Order of two Bloch levels at X in a face-centred cubic lattice with space group F23

A particle in the infinite continuum has H = −∇² + V, with

V = 1.5 C₁ + 1.5 C₂ − 0.4 C₃ − 0.1 C₄
C₁ = cos x cos y cos z
C₂ = sin x sin y sin z
C₃ = cos 2x + cos 2y + cos 2z
C₄ = cos(4x + 2y) + cos(4x − 2y) + cyclic

Lengths are in units of a/2π and energies of (2πħ/a)²/2m, for a cube of side a. Reciprocal vectors G = (h, j, l) have integer entries that are all even or all odd, and |G|² = h² + j² + l².

At Bloch vector k = (1, 0, 0), sector A is odd under (x, y, z) → (−x, −y, z) and (−x, y, −z). Sector B is even under (−x, −y, z) and (−x, y, −z). Bound their lowest levels, E_A and E_B, and Δ = E_B − E_A. “+ cyclic” adds the two images, under x → y → z → x, of all the terms before it in its sum.

Bounds are rounded outwards (lower ones down, upper ones up). Percentages and bounds on Δ come from the printed numbers.

Term by term V ≥ −(1.5×1 + 1.5×1 + 0.4×3 + 0.1×6) = −4.8, and subdividing the cell proves V ≥ v = −3.31.

Sector A has symmetrized waves of kinetic energy 1, 2, 5, …, of which 23 are needed.

function | kinetic energy t | mean square
f₁ = sin x | 1 | 1/2
f₂ = sin y sin z | 2 | 1/4
f₃ = sin x cos 2y | 5 | 1/4
f₄ = sin x cos 2z | 5 | 1/4
f₅ = cos 2x sin y sin z | 6 | 1/8
f₆ = sin 2x cos y cos z | 6 | 1/8
f₇ = sin 3x | 9 | 1/2
f₈ = cos x sin 2y sin 2z | 9 | 1/8
f₉ = sin x cos 2y cos 2z | 9 | 1/8
f₁₀ = sin 3y sin z | 10 | 1/4
f₁₁ = sin y sin 3z | 10 | 1/4
f₁₂ = sin 3x cos 2y | 13 | 1/4
f₁₃ = cos 2x sin y sin 3z | 14 | 1/8
f₁₄ = sin x cos 4z | 17 | 1/4
f₁₅ = cos 4x sin y sin z | 18 | 1/8
f₁₆ = sin 3y sin 3z | 18 | 1/4
f₁₇ = sin x cos 4y cos 2z | 21 | 1/8
f₁₈ = sin 3x cos 4z | 25 | 1/4
f₁₉ = cos 4x sin 3y sin z | 26 | 1/8
f₂₀ = sin 5y sin z | 26 | 1/4
f₂₁ = sin 5x cos 2y | 29 | 1/4
f₂₂ = cos 2x sin y sin 5z | 30 | 1/8
f₂₃ = sin 5y sin 3z | 34 | 1/4

C₁f₁ = (1/2) f₆
C₂f₁ = (1/2) f₂ − (1/2) f₅
C₃f₁ = −(1/2) f₁ + f₃ + f₄ + (1/2) f₇
C₄f₁ = −f₁₂ − f₁₄ + 2 f₁₇ + f₁₈ + f₂₁
Vf₁ = 0.2 f₁ + 0.75 f₂ − 0.4 f₃ − 0.4 f₄ − 0.75 f₅ + 0.75 f₆ − 0.2 f₇ + 0.1 f₁₂ + 0.1 f₁₄ − 0.2 f₁₇ − 0.1 f₁₈ − 0.1 f₂₁
C₁f₂ = (1/4) f₈
C₂f₂ = (1/4) f₁ − (1/4) f₃ − (1/4) f₄ + (1/4) f₉
C₃f₂ = −f₂ + f₅ + (1/2) f₁₀ + (1/2) f₁₁
C₄f₂ = (1/2) f₁₀ − f₁₃ − f₁₅ − (1/2) f₁₆ + f₁₉ − (1/2) f₂₀ + f₂₂ + (1/2) f₂₃
Vf₂ = 0.375 f₁ + 0.4 f₂ − 0.375 f₃ − 0.375 f₄ − 0.4 f₅ + 0.375 f₈ + 0.375 f₉ − 0.25 f₁₀ − 0.2 f₁₁ + 0.1 f₁₃ + 0.1 f₁₅ + 0.05 f₁₆ − 0.1 f₁₉ + 0.05 f₂₀ − 0.1 f₂₂ − 0.05 f₂₃

So f₁ has energy θ = 1 + 0.2 = 1.2, and squared couplings (after normalization) w₂ = 0.75²/2 = 0.28125, w₃ = 0.4²/2 = 0.08, w₄ = 0.4²/2 = 0.08, w₅ = 0.75²/4 = 0.140625, w₆ = 0.75²/4 = 0.140625, w₇ = 0.2² = 0.04, w₁₂ = 0.1²/2 = 0.005, w₁₄ = 0.1²/2 = 0.005, w₁₇ = 0.2²/4 = 0.01, w₁₈ = 0.1²/2 = 0.005 and w₂₁ = 0.1²/2 = 0.005. Orthogonal to f₁ and f₂, H ≥ t + v ≥ 5 − 3.31 = 1.69. So E = 0.81 is a lower bound if the Schur complement of H − E on f₁ and f₂ is nonnegative. Each other function lowers that by at most the product of its couplings over t + v − E, which leaves 1/2 × [[a, b], [b, c]], with
a = 0.39 − 0.16/0.88 − 0.28125/1.88 − 0.04/4.88 − 0.005/8.88 − 0.005/12.88 − 0.01/16.88 − 0.005/20.88 − 0.005/24.88 ≥ 0.048
c = 0.795 − 0.140625/0.88 − 0.04/1.88 − 0.0703125/4.88 − 0.05125/5.88 − 0.0025/9.88 − 0.00375/13.88 − 0.00375/21.88 − 0.0025/25.88 − 0.00125/29.88 ≥ 0.589
|b| = |0.375 − 0.15/0.88 − 0.075/1.88| ≤ 0.165
As a > 0 and ac ≥ b², E_A ≥ 0.81. From above, f₁ + u f₂ has energy (1.2 + 0.75 u + 1.2 u²)/(1 + 0.5 u²), and u = −0.54 gives E_A ≤ 1.00.

Sector B starts at t = 1, 2, 5, …, of which 23 are needed.

function | t | mean square
g₁ = cos x | 1 | 1/2
g₂ = cos y cos z | 2 | 1/4
g₃ = cos x cos 2y | 5 | 1/4
g₄ = cos x cos 2z | 5 | 1/4
g₅ = cos 2x cos y cos z | 6 | 1/8
g₆ = sin 2x sin y sin z | 6 | 1/8
g₇ = cos 3x | 9 | 1/2
g₈ = cos x cos 2y cos 2z | 9 | 1/8
g₉ = sin x sin 2y sin 2z | 9 | 1/8
g₁₀ = cos 3y cos z | 10 | 1/4
g₁₁ = cos y cos 3z | 10 | 1/4
g₁₂ = cos 3x cos 2y | 13 | 1/4
g₁₃ = cos 2x cos y cos 3z | 14 | 1/8
g₁₄ = cos x cos 4z | 17 | 1/4
g₁₅ = cos 4x cos y cos z | 18 | 1/8
g₁₆ = cos 3y cos 3z | 18 | 1/4
g₁₇ = cos x cos 4y cos 2z | 21 | 1/8
g₁₈ = cos 3x cos 4z | 25 | 1/4
g₁₉ = cos 4x cos 3y cos z | 26 | 1/8
g₂₀ = cos 5y cos z | 26 | 1/4
g₂₁ = cos 5x cos 2y | 29 | 1/4
g₂₂ = cos 2x cos y cos 5z | 30 | 1/8
g₂₃ = cos 5y cos 3z | 34 | 1/4

C₁g₁ = (1/2) g₂ + (1/2) g₅
C₂g₁ = (1/2) g₆
C₃g₁ = (1/2) g₁ + g₃ + g₄ + (1/2) g₇
C₄g₁ = g₁₂ + g₁₄ + 2 g₁₇ + g₁₈ + g₂₁
Vg₁ = −0.2 g₁ + 0.75 g₂ − 0.4 g₃ − 0.4 g₄ + 0.75 g₅ + 0.75 g₆ − 0.2 g₇ − 0.1 g₁₂ − 0.1 g₁₄ − 0.2 g₁₇ − 0.1 g₁₈ − 0.1 g₂₁
C₁g₂ = (1/4) g₁ + (1/4) g₃ + (1/4) g₄ + (1/4) g₈
C₂g₂ = (1/4) g₉
C₃g₂ = g₂ + g₅ + (1/2) g₁₀ + (1/2) g₁₁
C₄g₂ = (1/2) g₁₀ + g₁₃ + g₁₅ + (1/2) g₁₆ + g₁₉ + (1/2) g₂₀ + g₂₂ + (1/2) g₂₃
Vg₂ = 0.375 g₁ − 0.4 g₂ + 0.375 g₃ + 0.375 g₄ − 0.4 g₅ + 0.375 g₈ + 0.375 g₉ − 0.25 g₁₀ − 0.2 g₁₁ − 0.1 g₁₃ − 0.1 g₁₅ − 0.05 g₁₆ − 0.1 g₁₉ − 0.05 g₂₀ − 0.1 g₂₂ − 0.05 g₂₃

Here θ = 1 − 0.2 = 0.8, and w₂ = 0.75²/2 = 0.28125, w₃ = 0.4²/2 = 0.08, w₄ = 0.4²/2 = 0.08, w₅ = 0.75²/4 = 0.140625, w₆ = 0.75²/4 = 0.140625, w₇ = 0.2² = 0.04, w₁₂ = 0.1²/2 = 0.005, w₁₄ = 0.1²/2 = 0.005, w₁₇ = 0.2²/4 = 0.01, w₁₈ = 0.1²/2 = 0.005 and w₂₁ = 0.1²/2 = 0.005. Keeping g₁ and g₂, with E = 0.15 below 5 − 3.31:
a = 0.65 − 0.16/1.54 − 0.28125/2.54 − 0.04/5.54 − 0.005/9.54 − 0.005/13.54 − 0.01/17.54 − 0.005/21.54 − 0.005/25.54 ≥ 0.426
c = 0.725 − 0.140625/1.54 − 0.04/2.54 − 0.0703125/5.54 − 0.05125/6.54 − 0.0025/10.54 − 0.00375/14.54 − 0.00375/22.54 − 0.0025/26.54 − 0.00125/30.54 ≥ 0.596
|b| = |0.375 + 0.15/1.54 + 0.075/2.54| ≤ 0.502
As a > 0 and ac ≥ b², E_B ≥ 0.15. From above, g₁ + u g₂ has energy (0.8 + 0.75 u + 0.8 u²)/(1 + 0.5 u²), and u = −0.7 gives E_B ≤ 0.54.

So far −0.85 ≤ Δ ≤ −0.27, which already puts B lower. Now let P project on a sector's n functions of least kinetic energy, listed above or not. Ritz's upper bound ignores the rest. Schur's lower bound keeps the couplings to them, but lowers V to −3.31 among them. Aronszajn's lowers W = V + 3.31 ≥ 0 to WP(PWP)⁻¹PW, and also bounds the second level, which Temple's inequality needs.

sector | n | Ritz (upper) | Schur | Aronszajn | Temple | (upper − best lower)/splitting | time
A | 1 | 1.20 | −1.43 | −1.35 | no bound | 447% | 2 ms
A | 4 | 1.00 | 0.86 | 0.87 | 0.75 | 23% | 2 ms
A | 9 | 0.9422 | 0.9373 | 0.9374 | 0.9096 | 0.84% | 3 ms
A | 21 | 0.9399 | 0.9386 | 0.9386 | 0.9239 | 0.23% | 6 ms
A | 49 | 0.938811 | 0.938794 | 0.938794 | 0.938460 | 0.0030% | 13 ms
A | 113 | 0.93879574 | 0.93879570 | 0.93879570 | 0.93879442 | 7.0×10⁻⁶% | 41 ms
B | 1 | 0.80 | −1.45 | −1.36 | no bound | 378% | 3 ms
B | 4 | 0.46 | 0.28 | 0.29 | 0.05 | 30% | 3 ms
B | 9 | 0.378 | 0.364 | 0.365 | 0.295 | 2.3% | 4 ms
B | 21 | 0.3692 | 0.3674 | 0.3675 | 0.3475 | 0.30% | 5 ms
B | 49 | 0.367736 | 0.367693 | 0.367694 | 0.366796 | 0.0074% | 13 ms
B | 113 | 0.36769699 | 0.36769690 | 0.36769690 | 0.36769361 | 1.6×10⁻⁵% | 39 ms

Hence −0.57109884 ≤ Δ ≤ −0.57109871, and B is lower. Among all the levels at this k (uncertified), E_A is band 2 and E_B is band 1.

First-order perturbation theory gives Δ = −0.4. Second order gives 1.2 − 0.28125/1 − 0.16/4 − 0.28125/5 − 0.04/8 − 0.005/12 − 0.005/16 − 0.01/20 − 0.005/24 − 0.005/28 ≈ 0.8159 for A, which is provably too low, by about 22% of |Δ|. For B it gives 0.8 − 0.28125/1 − 0.16/4 − 0.28125/5 − 0.04/8 − 0.005/12 − 0.005/16 − 0.01/20 − 0.005/24 − 0.005/28 ≈ 0.4159, which is provably too high, by about 8.4% of |Δ|.

Against E_B ≈ 0.36770, at n = 9 the Ritz value, 0.37766, is 0.00996 too high and the Schur bound, 0.36454, is 0.00316 too low. The omitted part of the state has mean kinetic energy 12 and mean potential −0.9 (uncertified), where the bound assumes −3.31. Giving every omitted function the least of their kinetic energies, 10, makes the Schur bound 0.35902, which multiplies its error by 2.7. Using the floor −4.8 instead makes the Schur bound 0.36131, which multiplies its error by 2.0.